The saturation field of the ionic Hubbard model on the Lieb lattice

Spin-½ electrons move on an infinite two-dimensional lattice with sites A, B and C in each cell. Each cell's bonds, with the far end's cell offset in brackets, are A–B, A–C, B–A(1,0), C–A(0,1). Coordination numbers are 4 for A, and 2 for B and C.

  H = −Σ_bonds t T_ij + Σ_sites [(U/2) q_i² + ε q_i],

with T_ij = Σ_σ (c†_iσ c_jσ + h.c.) and q_i = n_i − 1. Here t = 1 and U = 8; ε = −1 on A; ε = 1 on B and C. There is n = 1 electron per site. A field adds −ω times the total Sᶻ. What is the least ω = ω_c at which the state with all spins up is a ground state?

Bounds are rounded outwards (lower ones down, upper ones up), and Lanczos's values of Δ up. Percentages come from the printed bounds.

A lower bound on ω_c. The polarized state cannot hop, and is an eigenstate of H with energy 0 per site. If one flipped spin changes H by Δ, a dilute gas of them wins for ω < −Δ. Apply 2 S⁻_A − S⁻_B − S⁻_C, summed over the cells R with phase exp(ik·R) at k = (0, 0). Lanczos's recursion from this state has the diagonal elements 0, 8, 8, 8, 8 and squared couplings 12, 12, 4, 56/3. Two vectors give Δ = 4 − √(16 + 12) ≤ −1.2915, and further ones −1.4641, −1.4729 and −1.4753.
A larger basis has every configuration, up to translation, that H reaches in a few steps from a flip within one site. With 131 of them, the lowest Δ is about −1.476 at k = (0, 0), −1.396 at (0, π/2), −1.303 at (0, π), −1.396 at (π/3, π/3), −1.187 at (2π/3, 2π/3), −1.187 at (π, π/2) and −1.016 at (π, π). At k = (0, 0) the proved bounds are:
steps | configurations | ω_c is at least
1 | 11 | 1.3456
2 | 27 | 1.4641
3 | 51 | 1.4738
4 | 91 | 1.4753
6 | 191 | 1.4755
Going on to 707 configurations adds nothing at this precision.
The flip can also fall apart. A hole at k = (0, 0) changes H by at most 1.0000, and a distant down electron at k = (0, 0) by at most 1.0000, which together prove nothing.

An upper bound. Spread the terms of one cell of H − ωSᶻ − μ Σ q_i over equivalent places in a cluster operator h. The whole is then a positive sum of symmetric copies of h, so if all spins up is lowest in each, it is an exact ground state. The table has the least ω for which this was proved, with each type of term's total shared equally and with the shares optimized. The equivalent sites are B ~ C. Sites are named by position, so B10 is site B of cell (1,0).
row | sites | bonds | equal weights | optimized | excess over 1.4755 | seconds
(a) | A00 B00 | 1 | 2.931 | 2.931 | 99% | <0.1
(b) | A00 B00 C00 | 2 | 2.550 | 2.550 | 73% | <0.1
(c) | A00 B00 A10 | 2 | 2.158 | 2.158 | 46% | <0.1
(d) | B01 C10 A11 B11 | 3 | 2.184 | 2.184 | 48% | 0.1
(e) | A00 B00 C00 A01 | 3 | 2.587 | 1.973 | 34% | 0.2
(f) | B01 C10 A11 B11 C11 | 4 | 1.934 | 1.934 | 31% | 0.2
(g) | A01 B01 C10 A11 B11 C11 | 5 | 2.896 | 1.692 | 15% | 0.8
(h) | B00 B01 A10 B10 C10 A11 B11 | 6 | 2.178 | 1.765 | 20% | 3
(i) | A01 B01 A10 C10 A11 B11 C11 | 6 | 3.160 | 1.613 | 9.3% | 3

Row (a), with sites numbered from 1 as listed, has bonds 12. At ω = 2.94 and μ = 2.465, take
  h = −4 T_12 + 4 q_1² + 8 q_2² − 3.465 q_1 − 2.93 q_2 − 2.94 Sᶻ_1 − 5.88 Sᶻ_2.
All spins up has −4.41. With Sᶻ lower by ½, 1, 3/2, … the lowest levels exceed that by about 0.006, 0.01, 5.13, 8.82. So ω_c ≤ 2.94. The table's 2.931 has a separate certificate, not shown, with less rounded coefficients.

Row (b) has bonds 12 13. At ω = 2.55 and μ = 0, take
  h = −4(T_12 + T_13)/2 + 4 q_1² + 8(q_2² + q_3²)/2 − q_1 + 2(q_2 + q_3)/2 − 2.55 Sᶻ_1 − 5.1(Sᶻ_2 + Sᶻ_3)/2.
All spins up has −3.825. The levels exceed that by about 2.28, 0.0002, 3.17, 2.55, 7.38, 7.65. So ω_c ≤ 2.55.

Row (f) has bonds 13 23 34 35. At ω = 1.94 and μ = −1.967, take
  h = −4(T_13 + T_23 + T_34 + T_35)/4 + 4 q_3² + 8(q_1² + q_2² + q_4² + q_5²)/4 + 0.967 q_3 + 5.934(q_1 + q_2 + q_4 + q_5)/4 − 1.94 Sᶻ_3 − 3.88(Sᶻ_1 + Sᶻ_2 + Sᶻ_4 + Sᶻ_5)/4.
All spins up has −2.91. The levels exceed that by about 0.002, 0.005, 0.41, 0.82, 1.25, 1.67, 2.28, 2.54, 4.62, 5.82. So ω_c ≤ 1.94. The table's 1.934 has a separate certificate.

Row (g) has bonds 12 24 34 45 46. At ω = 1.7 and μ = −0.132, take
  h = −0.837 T_12 − 1.455 T_24 − 1.708(T_34 + T_45 + T_46)/3 − 0.068 q_1² + 4.068 q_4² + 6.001 q_2² + 1.999(q_3² + q_5² + q_6²)/3 − 0.023 q_1 − 0.845 q_4 + 1.347 q_2 + 0.917(q_3 + q_5 + q_6)/3 − 0.369 Sᶻ_1 − 1.331 Sᶻ_4 − 1.988 Sᶻ_2 − 1.412(Sᶻ_3 + Sᶻ_5 + Sᶻ_6)/3.
All spins up has −2.55. The levels exceed that by about 0.002, 0.004, 0.06, 0.17, 0.47, 0.57, 0.89, 0.99, 1.98, 2.24, 4.66, 5.10. So ω_c ≤ 1.7. The table's 1.692 has a separate certificate.

Row (i) is best, and equal weights reach only 1.934. Result: 1.4755 ≤ ω_c ≤ 1.613. So no larger complex can lie more than 0.1375 per flip below the best of the trial states. The upper bound comes from row (i), by a separate certificate that is not shown.